Weighted clusters for the transverse-field Ising ferromagnet on the Cairo pentagonal lattice, J = (−1, −0.3), h = 1.2

Spins 1/2 with Pauli matrices X, Y, Z sit on the infinite Cairo pentagonal lattice (the dual of the tiling 3².4.3.4). Its 2D cell has six sites (A1, A2, B1 to B4), and B2(0,−1) is B2 shifted by (0,−1) cells. Each cell's ten bonds form two symmetry classes:
class 1, J₁ = −1: A1–B1, A1–B2(0,−1), A1–B3, A1–B4, A2–B1(1,0), A2–B2, A2–B3, A2–B4(1,1) (making a connected net)
class 2, J₂ = −0.3: B1–B2, B3–B4(1,0) (making dimers)
H = Σ J ZᵢZⱼ − h Σ Xᵢ counts each bond once, with h = 1.2. Bound the ground-state energy per site, e.

Bounds are rounded outwards (lower ones down, upper ones up). Unless stated otherwise, gaps and percentages come from the printed numbers.

Let z₁, z₂ be the means of ⟨ZZ⟩ over each class and x(A), x(B) those of ⟨X⟩ over each letter's sites. Then e = −(4/3)z₁ − 0.1 z₂ − 0.4 x(A) − 0.8 x(B). A site's X term anticommutes with its half of its bonds, of norm 2 at an A site and 1.15 at a B site. Their squares add, so e ≥ −(1/3)√(1.2² + 2²) − (2/3)√(1.2² + 1.15²) ≥ −1.8856.

Any state bounds e from above. These repeat a unit along the given cell vectors, perhaps with commuting or disjoint gates on top, so that interval arithmetic can evaluate them on the infinite lattice.
optimized unit | repeated by | e ≤
six unentangled spins | (1,0) (0,1) | −1.6972
six spins with 10 commuting gates exp(−iθSᶻSᶻ), one a bond, in local axes | (1,0) (0,1) | −1.7014
two 12-site clusters | (2,−2) (1,1) | −1.7004
one 12-site cluster joined by three 4-site gates | (1,1) (1,−1) | −1.7017

For Anderson's cluster bound, spread one cell's total couplings, −8 for z₁, −0.6 for z₂, −2.4 for x(A) and −4.8 for x(B), over the matching terms in a cluster, to make an operator W. Averaged over its symmetry copies, ⟨W⟩ = 6e in the ground state, so e ≥ λ/6 for its lowest eigenvalue λ. The weights can be tuned, and other terms added with weights that cancel over equivalent places, since neither changes that average. These are six of 48 clusters tried with tuned weights, each the best trade-off of bound and simplicity in its size range, except II, picked as a weaker contrast:
I, a class-1 bond with three of its five neighbours: A1, B1, B2, B3, A2(−1,0)
II, a class-2 bond with three of its four neighbours: B1, B2, A2(−1,0), A1, A1(0,1)
III, a class-1 bond with its five neighbours: A1, B1, B2, B3, B4, A2(−1,0), B2(0,−1)
IV, B1 with two of its three neighbours and six further sites: B1, A1, A2(−1,0), B4, B3(−1,0), B3, B4(0,1), B2(−1,0), B2(0,−1)
V, a pentagon with four of its seven neighbours and two further sites: A1, B1, B2, A2, B3, A1(0,1), A2(−1,0), B4, B4(1,1), B3(−1,0), B3(0,1)
VI, A1 with its four neighbours and eight further sites: A1, B1, B3, B4, B2(0,−1), B2, B1(0,−1), B3(−1,0), B4(1,0), A2, A2(−1,0), A2(0,−1), A2(−1,−1)

The table has certified lower bounds on e, with the number of free weights in brackets. The gap is from a row's best bound to the best trial state's energy, relative to that energy's magnitude, 1.7017.
cluster | sites | bonds by class | equal weights | tuned weights | added pair terms | added three-site terms | gap | seconds
I | 5 | 3+1 | −1.8277 | −1.7236 (5) | −1.7203 (15) | −1.7203 (28) | 1.1% | 0.2
II | 5 | 3+1 | −1.7683 | −1.7314 (5) | −1.7197 (18) | −1.7186 (50) | 0.99% | 0.2
III | 7 | 5+1 | −1.7806 | −1.7089 (9) | −1.7069 (38) | −1.7065 (109) | 0.28% | 2
IV | 9 | 8+1 | −1.7189 | −1.7062 (6) | −1.7052 (24) | −1.7052 (75) | 0.21% | 4
V | 11 | 10+3 | −1.7247 | −1.7052 (9) | −1.7039 (52) | not run | 0.13% | 7
VI | 13 | 12+4 | −1.7301 | −1.7032 (4) | −1.7022 (20) | not run | 0.029% | 25
On VI, tuned weights close 95% of the gap from −1.7301 and added pair terms 3.5%.

Number the sites of III from 1 to 7. Each row's terms share its weight evenly.
for | terms | equal weight | mean in a ground state of that W | tuned weight
z₁ | 1–2 | −1.6 | 0.874 | −2.7
z₁ | 1–4 | −1.6 | 0.805 | −1.4
z₁ | 1–5 | −1.6 | 0.805 | −1.4
z₁ | 1–7 | −1.6 | 0.805 | −1.4
z₁ | 2–6 | −1.6 | 0.730 | −1.1
z₂ | 2–3 | −0.6 | 0.465 | −0.6
x(A) | 1 | −1.2 | 0.275 | −2.1
x(A) | 6 | −1.2 | 0.661 | −0.3
x(B) | 2 | −0.96 | 0.387 | −2.3
x(B) | 3 | −0.96 | 0.877 | −0.3
x(B) | 4 | −0.96 | 0.568 | −0.8
x(B) | 5 | −0.96 | 0.568 | −0.7
x(B) | 7 | −0.96 | 0.568 | −0.7
Equal weights let x(B) be 0.387 on site 2 but 0.877 on the equivalent site 3. Tuning gives these two terms the weights −2.3 and −0.30, and both means become 0.530 in a mixture of the tuned W's lowest states. With these rounded weights, interval Cholesky factorization proves W ≥ −10.2564, so e ≥ −1.7094. The table's −1.7089 comes from a separate certificate, with the weights tuned to seven decimals.

That optimum still tells apart operators that the lattice makes equivalent. Added terms equalize the sets (a) and (b) in turn, each the best of up to four tried, using six of the 29 further free weights.
set | added terms | mean just before its turn | weight
(a) | Z₁Z₃ | 0.777 | −0.61
(a) | Z₃Z₆ | 0.800 | 0.35
(a) | Z₅Z₆ | 0.787 | 0.26
(b) | Y₁Y₂ | −0.083 | −0.38
(b) | Y₁Y₄ | −0.072 | 0.07
(b) | Y₁Y₅ | −0.071 | 0.22
(b) | Y₁Y₇ | −0.072 | 0.07
(b) | Y₂Y₆ | −0.084 | 0.02
The 13 earlier weights are now −3.95, −1.32, −0.56, −1.31, −0.86, −0.6, −2.4, 0, −2.91, −0.4, −0.69, −0.12, −0.68. With this rounding, W ≥ −10.2450, so e ≥ −1.7075, a gain of 0.0019. With unrounded weights, the two steps bring 75% and 25% of the gain. The table's −1.7069 comes from a separate certificate, with all 38 free weights tuned to seven decimals.

The best lower bound is the table's entry for VI with added pair terms, whose certificate isn't printed. So −1.7022 ≤ e ≤ −1.7017. Quantum Monte Carlo on 864 sites at temperature 1/10 gives an uncertified −1.7016 ± 0.0003, which is 0.0001 above the upper bound, but within its error of it.

Retuning cluster V, without added terms, at other values of h gives these bounds, beside its uncertified means:
h | e ≥ | z₁ | z₂ | x(A) | x(B)
0.45 | −1.4712 | 0.97 | 0.96 | 0.12 | 0.19
0.7 | −1.5250 | 0.94 | 0.91 | 0.19 | 0.30
0.95 | −1.6026 | 0.88 | 0.84 | 0.27 | 0.41
1.45 | −1.8359 | 0.70 | 0.60 | 0.50 | 0.63
1.7 | −1.9990 | 0.55 | 0.43 | 0.65 | 0.75
2.2 | −2.4039 | 0.34 | 0.20 | 0.85 | 0.89
Used as a trial state at another h, the original ground state has energy e + (−(1/3)x(A) − (2/3)x(B))(h − 1.2), which can't be below that row's bound. Since e ≤ −1.7017, h = 1.45 gives (1/3)x(A) + (2/3)x(B) ≤ (−1.8359 + 1.7017)/(−0.25) ≤ 0.537 and h = 0.95 gives (1/3)x(A) + (2/3)x(B) ≥ (−1.6026 + 1.7017)/0.25 ≥ 0.396.